The best order of 9 unequal ions on a ring

9 classical particles move on a circle of radius 1: 2 of kind A (charge q = 1), 4 of kind B (charge q = 4), 2 of kind C (charge q = 6) and 1 of kind D (charge q = 9). A pair at chord distance r adds qq′/r. Find the order in the ground state, and enclose its energy E₀.

Bounds, including the cost of other orders, are rounded outwards (lower ones down, upper ones up), and the closest rival's energy down and its slack up. Percentages come from the printed bounds.

Clusters first. Each pair is best off diametrically opposite, which gives AA 1 × 0.5, AB 8 × 2, AC 4 × 3, AD 2 × 4.5, BB 6 × 8, BC 8 × 12, BD 4 × 18, CC 1 × 18, CD 2 × 27. So E₀ ≥ 325.5. The sum of a triple's three such pair energies has the minimum (certified as below) AAB 5.032 (×4), AAC 7.158 (×2), AAD 10.305 (×1), ABB 13.321 (×12), ABC 18.665 (×16), ABD 26.573 (×8), ACC 26.110 (×2), ACD 37.140 (×4), BBB 27.713 (×4), BBC 36.823 (×12), BBD 50.162 (×6), BCC 48.317 (×4), BCD 65.133 (×8), CCD 82.851 (×1). Each pair lies in 7 triples, and dividing the total by 7 gives E₀ ≥ 366.78. The 126 clusters of 4, divided by 21, give 400.11. The 126 clusters of 5, divided by 35, give 428.46.

In a fixed cyclic order a pair's angle θ stays between 0 and 2π, and with r = 2 sin(θ/2) its energy has a second derivative of at least (1/8)qq′. Under shifts δ with Σqδ = 0, the pairs' Taylor terms ½ × (1/8)qq′(δ − δ′)² add up to (39/16)Σqδ², as Σq = 39. So trial angles with net torques G (per radian) bound their whole order by E ≥ E_trial − Σ (4/39)G²/q. Take ABCBBCBAD at 0, 28.24, 74.49, 120.58, 160.59, 206.68, 252.92, 281.16, 320.58 degrees. For each later particle, a row gives the distance, the pair energy and the torque on that particle, each calculated from the angles.
A₁ | 0.4879, 8.1982821, 16.2953 | 1.2104, 4.9568382, 3.2599 | 1.7371, 2.3027016, 0.657 | 1.9714, 2.029038, 0.1735 | 1.946, 3.0831906, −0.3656 | 1.6085, 2.4867211, −0.9187 | 1.27, 0.7874013, −0.479 | 0.6745, 13.3428385, −18.6223
B₂ | 0.7855, 30.5546877, 35.774 | 1.4428, 11.0895831, 5.3228 | 1.8296, 8.7452386, 1.9308 | 1.9998, 12.0011121, 0.0817 | 1.8499, 8.6491668, −1.7772 | 1.6085, 2.4867211, −0.9187 | 1.1135, 32.3316136, −24.1209
C₃ | 0.7829, 30.6549451, 36.0306 | 1.3653, 17.5789063, 9.4091 | 1.8284, 19.6889454, 4.3635 | 1.9998, 12.0011264, 0.0822 | 1.9461, 3.0831268, −0.3654 | 1.6765, 32.2102475, −10.4768
B₄ | 0.6842, 23.3848285, 32.1159 | 1.3653, 17.5789063, 9.4091 | 1.8295, 8.7455757, 1.9314 | 1.9713, 2.0290683, 0.1736 | 1.9696, 18.277679, −1.6114
B₅ | 0.7829, 30.6549451, 36.0306 | 1.4427, 11.0905122, 5.3242 | 1.737, 2.3028163, 0.6572 | 1.9696, 18.2779603, 1.6123
C₆ | 0.7853, 30.5609329, 35.7899 | 1.2103, 4.9574072, 3.2608 | 1.6764, 32.2120762, 10.4794
B₇ | 0.4879, 8.1982821, 16.2953 | 1.1135, 32.3316136, 24.1209
A₈ | 0.6745, 13.3428385, 18.6223
particle | G | slack
A₁ | −0.0001 | 1.0×10⁻⁹
B₂ | 0.0028 | 2.0×10⁻⁷
C₃ | −0.0093 | 1.5×10⁻⁶
B₄ | −0.0082 | 1.7×10⁻⁶
B₅ | 0.005 | 6.4×10⁻⁷
C₆ | −0.0108 | 2.0×10⁻⁶
B₇ | 0.0156 | 6.2×10⁻⁶
A₈ | 0.0015 | 2.3×10⁻⁷
D₉ | 0.0035 | 1.4×10⁻⁷
The rows' pair energies sum to 37.1870114 + 105.858123 + 115.2172975 + 70.0160578 + 62.3262339 + 67.7304163 + 40.5298957 + 13.3428385. The minimum for ABCBBCBAD is therefore in [512.207861, 512.207875].

trial for ABCBBCBAD | lower | upper | gap/E₀
equal spacing | 442 | 521 | 15%
equilibrium rounded to 5° | 503.1 | 512.8 | 1.9%
equilibrium rounded to 1° | 511.92 | 512.24 | 0.062%
equilibrium rounded to 0.1° | 512.2048 | 512.2081 | 0.00064%
Measured from the final upper bound, the cluster bounds leave 36%, 28%, 22% and 16%.

The closest rival, ABBCBCBAD, taken at 0, 28, 67.89, 113.98, 160.37, 206.81, 253.12, 281.36, 320.76, has the torques −0.0073, 0.0086, −0.0056, 0.0062, −0.0076, −0.0049, −0.0069, 0.0004, 0.017, so it can't go below its energy less its slack, 512.20939 − 0.00002 = 512.20937. Certifying all 216 orders (up to rotation and reflection) at their equilibria, in interval arithmetic, took 0.5 s. The table has the lowest 14 and the highest two.
rank | order | spacings, each to the nearest degree | E, at least
1 | ABCBBCBAD | 28, 46, 46, 40, 46, 46, 28, 39, 39 | 512.207872
2 | ABBCBCBAD | 28, 40, 46, 46, 46, 46, 28, 39, 39 | 512.20939
3 | ABBCBBCAD | 28, 40, 46, 46, 40, 46, 34, 40, 39 | 512.2241
4 | ABCBBBCAD | 28, 46, 46, 40, 40, 46, 34, 40, 39 | 512.2537
5 | ABBBCBCAD | 28, 40, 40, 46, 46, 47, 34, 40, 39 | 512.2613
6 | ABBCACBBD | 28, 40, 46, 33, 33, 46, 41, 54, 39 | 512.314
7 | ACBBBBCAD | 34, 46, 40, 39, 40, 46, 34, 40, 40 | 512.316
8 | ABCACBBBD | 28, 46, 33, 33, 46, 40, 40, 54, 40 | 512.326
9 | ABBCCBBAD | 28, 40, 46, 53, 46, 40, 28, 39, 39 | 512.339
10 | ABBBCCBAD | 28, 40, 40, 46, 53, 47, 28, 39, 39 | 512.375
11 | ACACBBBBD | 34, 33, 33, 46, 40, 40, 40, 54, 40 | 512.385
12 | ABBBCACBD | 28, 40, 40, 46, 33, 33, 47, 55, 39 | 512.402
13 | ABBCBCABD | 28, 40, 46, 46, 46, 32, 28, 54, 39 | 512.418
14 | ABCBBCABD | 28, 46, 46, 40, 46, 32, 28, 54, 40 | 512.423
215 | AABBBCDCB | 15, 25, 39, 39, 46, 62, 62, 46, 25 | 514.55
216 | AABBCDCBB | 15, 25, 39, 46, 62, 62, 46, 39, 25 | 514.61
The first equilibrium's energy is at most 512.207873. So 512.207872 ≤ E₀ ≤ 512.207873, and the ground state is ABCBBCBAD. Any inequivalent order costs at least 0.0015 more, about 0.00029% of E₀.